Ising model on the checkerboard lattice, with J₁, J₂, J₂′, J₃, J₅′ and h

The infinite checkerboard lattice consists of the integer points (x, y) with x + y odd, with metric R² = x² + y². Only symmetries that also keep the grid of points with x and y both even count. Each site has a spin σ = ±1, and H = Σ J σᵢσⱼ − Σ h σᵢ, counting each pair once, with couplings labelled by symmetry class.

class | R² | example | pairs per site
1 | 2 | (1,0) to (0,1) | 2
2 | 4 | (−1,0) to (1,0) | 1
2′ | 4 | (0,1) to (2,1) | 1
3 | 8 | (−1,0) to (1,2) | 2
5′ | 16 | (0,1) to (4,1) | 1

Bound the ground-state energy per site, E₀, for (J₁, J₂, J₂′, J₃, J₅′, h) = (3, 1, −3, 3, 1, 4), (10, 5, −2, −2, 7, 25), (−12, 4, 13, 7, −9, 19), (12, 10, 5, 11, 4, 45) and (6, 5, 4, 1, −1, 41).

With spatial averages M = ⟨σ⟩ and C = ⟨σᵢσⱼ⟩, the energy per site is E = 2J₁C₁ + J₂C₂ + J₂′C₂′ + 2J₃C₃ + J₅′C₅′ − hM. An inequality that holds in every state of a small cluster can be averaged over all the cluster's symmetry images. That makes it a linear constraint on these moments in any configuration, periodic or not. Below, a, b, c, … are the values on a cluster's sites, in order, and brackets give the classes of their pairs. Each step adds a constraint that the last optimum violates, and minimizes E again. The steps were picked from a wider search, with the final certificate known.

For (3, 1, −3, 3, 1, 4), E = −4M + 6C₁ + C₂ − 3C₂′ + 6C₃ + C₅′. Term by term, E ≥ −21 at the moments (M, C₁, C₂, C₂′, C₃, C₅′) = (1, −1, −1, 1, −1, −1).
On the pair a (−1,0), b (1,2) [in class 3], L₁ = ⟨(1−a)(1−b)⟩ = 1 − 2M + C₃ ≥ 0. It was −2 at the last optimum; now linear programming gives E ≥ −17 at (0, −1, −1, 1, −1, −1).
On the right triangle a (0,−1), b (−2,1), c (2,1) [ab, ac in class 3; bc in 5′], ⟨(a+b+c)²⟩ = 3 + 4C₃ + 2C₅′ ≥ 1, as the sum is odd, so L₂ = 1 + 2C₃ + C₅′ ≥ 0. It was −2; now E ≥ −15 at (0, −1, −1, 1, −1, 1).
On (−1,0), (1,0), (0,1) [ac, bc in 1; ab in 2], (a+b+c)² ≥ 1 gives L₃ = 1 + 2C₁ + C₂ ≥ 0. It was −2; now E ≥ −13 at (0, −1, 1, 1, −1, 1).
On (−1,0), (1,0), (1,2) [ab in 2; bc in 2′; ac in 3], (a−b+c)² ≥ 1 gives L₄ = 1 − C₂ − C₂′ + C₃ ≥ 0. It was −2; now E ≥ −9 at (1/2, −1/2, 0, 1, 0, −1).
The certificate is E + 9 = 2L₁ + L₂ + 3L₃ + 2L₄ + (1 − C₂′), in which no term is negative. From above, a search of periodic cells suggests σ = −1 only at (1,0), (0,1), (2,1), (1,2), with periods (4,0), (0,4) (8-site 2×2 cell). Per cell 8 of 16, 8 of 8, 0 of 8, 16 of 16 and 0 of 8 pairs are antiparallel, and the moments are (0, 0, −1, 1, −1, 1), so E₀ = −9.
Relative to the ordering energy (a uniformly random configuration’s energy minus this one’s), 9, the gap went 133%, 89%, 67%, 44%, 0, and dropping one constraint reopens it to 44% (L₁), 22% (L₂), 67% (L₃) or 44% (L₄). The simpler choice of σ = −1 only where y ≡ 0 mod 3 (6-site cell) has moments (1/3, −1/3, 1/3, 1/3, −1/3, 1/3), so the certificate's nonzero terms are L₂ = 2/3, L₃ = 2/3 and 1 − C₂′ = 2/3, and it lies 2/3 + 3·(2/3) + 2/3 = 10/3 above the lower bound.

For (10, 5, −2, −2, 7, 25), E = −25M + 20C₁ + 5C₂ − 2C₂′ − 4C₃ + 7C₅′. With L₁ to L₄, E ≥ −53 at (1, −1, 1, 1, 1, −1).
On (1,0), (0,1) [in class 1], L₅ = ⟨(1−a)(1−b)⟩ = 1 − 2M + C₁ ≥ 0. It was −2; now E ≥ −61/2 at (1/2, 0, −1, 1, 1, −1).
On (0,1), (4,1) [in class 5′], L₆ = ⟨(1−a)(1−b)⟩ = 1 − 2M + C₅′ ≥ 0. It was −1; now E ≥ −28 at (0, −1, 1, 1, 1, −1).
On the sites of L₂, (b+c−a)² ≥ 1 gives L₇ = 1 − 2C₃ + C₅′ ≥ 0. It was −2; now E ≥ −23 at (1/5, −3/5, 1/5, 1, 1/5, −3/5).
On (−2,1), (0,1), (2,1) [ab, bc in 2′; ac in 5′], (a−b+c)² ≥ 1 gives L₈ = 1 − 2C₂′ + C₅′ ≥ 0. It was −8/5; now E ≥ −22 at (0, −1, 1, 0, 0, −1).
On (0,−1), (1,0), (2,1) [ab, bc in 1; ac in 3], (a+b+c)² ≥ 1 gives L₉ = 1 + 2C₁ + C₃ ≥ 0. It was −1; now E ≥ −107/5 at (1/5, −3/5, 1/5, 1/5, 1/5, −3/5).
On the square a (0,−1), b (−1,0), c (1,0), d (0,1) [ab, ac, bd, cd in 1; ad, bc in 2], ⟨(a+b+c+d−1)²⟩ = 5 − 8M + 8C₁ + 4C₂ ≥ 1, so L₁₀ = 1 − 2M + 2C₁ + C₂ ≥ 0. It was −2/5; now E ≥ −97/5 at (1/5, −3/5, 3/5, 1/5, 1/5, −3/5).
On the square a (1,0), b (0,1), c (2,1), d (1,2) [ab, ac, bd, cd in 1; ad, bc in 2′], ⟨(a+b+c+d−1)²⟩ = 5 − 8M + 8C₁ + 4C₂′ ≥ 1, so L₁₁ = 1 − 2M + 2C₁ + C₂′ ≥ 0. It was −2/5; now E ≥ −53/3 at (1/3, −1/3, 1/3, 1/3, 1/3, −1/3).
The certificate is E + 53/3 = (4/3)L₅ + (11/6)L₆ + 2L₇ + (19/6)L₈ + 5L₁₀ + (13/3)L₁₁. Take σ = −1 only where 5x + y ≡ 1, 3 mod 12 (12-site cell). Per cell 16 of 24, 4 of 12, 4 of 12, 8 of 24 and 8 of 12 pairs are antiparallel, which matches the optimum, so E₀ = −53/3.
Relative to the ordering energy, 53/3, the gap went 200%, 73%, 58%, 30%, 25%, 21%, 9.8%, 0, and dropping one constraint reopens it to 7.5% (L₅), 10% (L₆), 19% (L₇), 14% (L₈), 19% (L₁₀) or 9.8% (L₁₁). For general couplings the multipliers are (2h − 2J₁ − 2J₂ − 2J₂′ − 4J₃ − 4J₅′)/3 on L₅, (2J₂ + 2J₂′ + 4J₃ + 4J₅′ + h − 4J₁)/6 on L₆, −J₃ on L₇, (4J₁ − 2J₂ − 2J₂′ + 2J₃ + 2J₅′ − h)/6 on L₈, J₂ on L₁₀ and (4J₁ − 2J₂ + J₂′ + 2J₃ + 2J₅′ − h)/3 on L₁₁. Varying h alone, the proof holds for 23 ≤ h ≤ 38. Below 23 the structure is beaten by σ = −1 only where 3x + y ≡ 1, 3 mod 8 (8-site cell), with moments (0, −1/2, 0, 0, 0, −1). Above 38 it is beaten by σ = −1 only where 2x + y ≡ 0, 2 mod 8 (8-site cell), with moments (1/2, 0, 0, 1/2, 1/2, 0).

For (−12, 4, 13, 7, −9, 19), E = −19M − 24C₁ + 4C₂ + 13C₂′ + 14C₃ − 9C₅′. With L₁ to L₁₁, E ≥ −64 at (0, 1, −1, −1, −1, 1).
On (1,0), (0,1), (2,1) [ab, ac in 1; bc in 2′], (b+c−a)² ≥ 1 gives L₁₂ = 1 − 2C₁ + C₂′ ≥ 0. It was −2; now E ≥ −40 at (0, 0, −1, −1, −1, 1).
On the sites of L₄, (a+b+c)² ≥ 1 gives L₁₃ = 1 + C₂ + C₂′ + C₃ ≥ 0. It was −2; now E ≥ −38 at (0, 1, −1, 1, −1, 1).
On the sites of L₉, (a−b+c)² ≥ 1 gives L₁₄ = 1 − 2C₁ + C₃ ≥ 0. It was −2; now E ≥ −69/2 at (1/2, 1/2, −1, 0, 0, 1).
On the sites of L₃, (a+b−c)² ≥ 1 gives L₁₅ = 1 − 2C₁ + C₂ ≥ 0. It was −1; now E ≥ −101/3 at (1/3, 1/3, −1/3, −1/3, −1/3, 1).
On the square a (−1,0), b (1,0), c (−1,2), d (1,2) [ab, cd in 2; ac, bd in 2′; ad, bc in 3], ⟨(a+b+c+d−1)²⟩ = 5 − 8M + 4C₂ + 4C₂′ + 4C₃ ≥ 1, so L₁₆ = 1 − 2M + C₂ + C₂′ + C₃ ≥ 0. It was −2/3; now E ≥ −32 at (0, 0, 1, −1, −1, 1).
The certificate is E + 32 = (11/2)L₁ + 9L₁₂ + 3L₁₄ + 4L₁₆ + (3/2)(1 + C₃) + 9(1 − C₅′). Take σ = −1 only at (1,0), (3,0), (0,1), (0,3), with periods (4,0), (0,4) (8-site 2×2 cell). Per cell 8 of 16, 0 of 8, 8 of 8, 16 of 16 and 0 of 8 pairs are antiparallel, which matches the optimum, so E₀ = −32.
Relative to the ordering energy, 32, the gap went 100%, 25%, 19%, 7.8%, 5.2%, 0, and dropping one constraint reopens it to 8.3% (L₁), 47% (L₁₂), 9.4% (L₁₄) or 5.2% (L₁₆). For general couplings the multipliers are (h − 2J₂)/2 on L₁, J₂′ − J₂ on L₁₂, J₂ − J₁ − J₂′ on L₁₄, J₂ on L₁₆, (2J₁ − 2J₂ + 2J₂′ + 4J₃ − h)/2 on (1 + C₃) and −J₅′ on (1 − C₅′). Varying h alone, the proof holds for 8 ≤ h ≤ 22.

For (12, 10, 5, 11, 4, 45), E = −45M + 24C₁ + 10C₂ + 5C₂′ + 22C₃ + 4C₅′. With L₁ to L₁₆, E ≥ −113/4 at (1/4, −1/4, 0, 0, −1/2, 0).
On a (1,−2), b (0,−1), c (2,−1), d (−1,0), e (1,0), f (3,0), g (0,1), k (2,1), l (1,2), add these lines, whose means follow the arrows:
  −2e − 4(b + c + g + k) − 5(a + d + f + l) → −38M
  3(bd + cf + dg + fk) + ab + ac + be + ce + eg + ek + gl + kl → 20C₁
  3(bg + ck) + de + ef → 8C₂
  ae + bc + el + gk → 4C₂′
  4(ad + af + dl + fl) + bk + cg → 18C₃
  4al → 4C₅′
  ag + ak + bl + cl − (bf + cd + dk + fg) → 0, in a further class 4, with R² = 10
Over 2⁹ states the least sum is −20, so L₁₇ = 10 − 19M + 10C₁ + 4C₂ + 2C₂′ + 9C₃ + 2C₅′ ≥ 0. It was −7/4; now E ≥ −274/11 at (1/11, −1/11, −7/11, 7/11, −9/11, 7/11).
On the sites of L₁₇, add:
  −2(a + e + l) − 3(b + c + d + f + g + k) → −24M
  2(bd + be + ce + cf + dg + eg + ek + fk) → 16C₁
  3(bg + ck) + de + ef → 8C₂
  2(bc + gk) → 4C₂′
  2(ad + af + bk + cg + dl + fl) → 12C₃
  2al → 2C₅′
Over 2⁹ states the least sum is −14, so L₁₈ = 7 − 12M + 8C₁ + 4C₂ + 2C₂′ + 6C₃ + C₅′ ≥ 0. It was −4/11; now E ≥ −468/19 at (5/19, −5/19, 1/19, 1/19, −9/19, 15/19).
On a (0,−1), b (−1,0), c (−2,1), d (2,1), e (1,2), add:
  −(a + b + d + e) → −4M
  2bc + ab + de → 4C₁
  ad + be → 2C₃
  −2cd → −2C₅′
  ae − bd → 0, in class 4
Over 2⁵ states the least sum is −4, so L₁₉ = 2 − 2M + 2C₁ + C₃ − C₅′ ≥ 0. It was −6/19; now E ≥ −123/5 at (1/5, −1/5, −1/5, 2/5, −3/5, 3/5).
The certificate is E + 123/5 = (9/5)L₁ + (3/10)L₉ + (8/5)L₁₇ + (9/10)L₁₈ + (1/10)L₁₉. Take σ = −1 only at (0,−3), (1,−2), (1,0), (0,1), (2,1), (1,4), (3,4), (0,7), with periods (4,0), (2,10) (20-site cell). Per cell 24 of 40, 12 of 20, 6 of 20, 32 of 40 and 4 of 20 pairs are antiparallel, which matches the optimum, so E₀ = −123/5.
Relative to the ordering energy, 123/5, the gap went 15%, 1.3%, 0.13%, 0, and dropping one constraint reopens it to 1.3% (L₁), 0.27% (L₉), 8.4% (L₁₇), 1.3% (L₁₈) or 0.13% (L₁₉). The simpler choice of σ = −1 only where y ≡ 0 mod 3 (6-site cell) has moments (1/3, −1/3, 1/3, 1/3, −1/3, 1/3), so the certificate's nonzero term is L₁₈ = 2/3, and it lies (9/10)·(2/3) = 3/5 above the lower bound.

For (6, 5, 4, 1, −1, 41), E = −41M + 12C₁ + 5C₂ + 4C₂′ + 2C₃ − C₅′. With L₁ to L₁₉, E ≥ −76/3 at (2/3, 1/3, −1/3, −1/3, 1, 1).
On (−1,0), (1,0) [in class 2], L₂₀ = ⟨(1−a)(1−b)⟩ = 1 − 2M + C₂ ≥ 0. It was −2/3; now E ≥ −70/3 at (2/3, 1/3, 1/3, −1/3, 1/3, 1).
On (0,1), (2,1) [in class 2′], L₂₁ = ⟨(1−a)(1−b)⟩ = 1 − 2M + C₂′ ≥ 0. It was −2/3; now E ≥ −43/2 at (1/2, 0, 0, 0, 0, 1).
On the centred square a (0,−1), b (2,−1), c (1,0), d (0,1), e (2,1) [ac, bc, cd, ce in 1; ad, be in 2; ab, de in 2′; ae, bd in 3], ⟨(a+b+c+d+e−2)²⟩ = 9 − 20M + 8C₁ + 4C₂ + 4C₂′ + 4C₃ ≥ 1, so L₂₂ = 2 − 5M + 2C₁ + C₂ + C₂′ + C₃ ≥ 0. It was −1/2; now E ≥ −21 at (3/5, 1/5, 1/5, 1/5, 1/5, 1).
On a (0,−1), b (−1,0), c (1,0), d (−2,1), e (0,1), f (2,1), g (−1,2), k (1,2), add:
  −4(d + f) − 8(a + e) − 9(b + c + g + k) → −60M
  3(bd + cf + dg + fk) + 2(ab + ac + be + ce + eg + ek) → 24C₁
  2(ae + bc + gk) → 6C₂
  3(bg + ck) + de + ef → 8C₂′
  2(bk + cg) + ad + af → 6C₃
  −4df → −4C₅′
  2(ag + ak) − (bf + cd + dk + fg) → 0, in class 4
Over 2⁸ states the least sum is −28, so L₂₃ = 14 − 30M + 12C₁ + 3C₂ + 4C₂′ + 3C₃ − 2C₅′ ≥ 0. It was −8/5; now E ≥ −143/7 at (5/7, 3/7, 3/7, 3/7, 3/7, 1).
On a cluster of 10 sites, optimized weights (not listed), checked on all 2¹⁰ states, give L₂₄ = 11 − 22M + 8C₁ + 2C₂ + 3C₂′ + 2C₃ − 2C₅′ ≥ 0. It was −2/7; now E ≥ −61/3 at (2/3, 1/3, 1/3, 1/3, 1/3, 2/3).
The certificate is E + 61/3 = (5/6)L₁ + (22/3)L₅ + (23/6)L₂₀ + (7/3)L₂₁ + (1/6)L₂₃ + (1/3)L₂₄. Take σ = −1 only where 3x − y ≡ 1 mod 12 (12-site cell). Per cell 8 of 24, 4 of 12, 4 of 12, 8 of 24 and 2 of 12 pairs are antiparallel, which matches the optimum, so E₀ = −61/3.
Relative to the ordering energy, 61/3, the gap went 25%, 15%, 5.7%, 3.3%, 0.47%, 0, and dropping one constraint reopens it to 2.0% (L₁), 8.2% (L₅), 10% (L₂₀), 4.5% (L₂₁), 0.33% (L₂₃) or 0.47% (L₂₄). As C₁ = 1/3 − (1/3)L₁ − (1/3)L₅ − (1/3)L₂₀ − (1/3)L₂₁ + (1/3)L₂₃ − (1/3)L₂₄, any configuration within ε of E₀ has 1/3 − ε ≤ C₁ ≤ 1/3 + 2ε.

The searches whose results were kept took 1 s.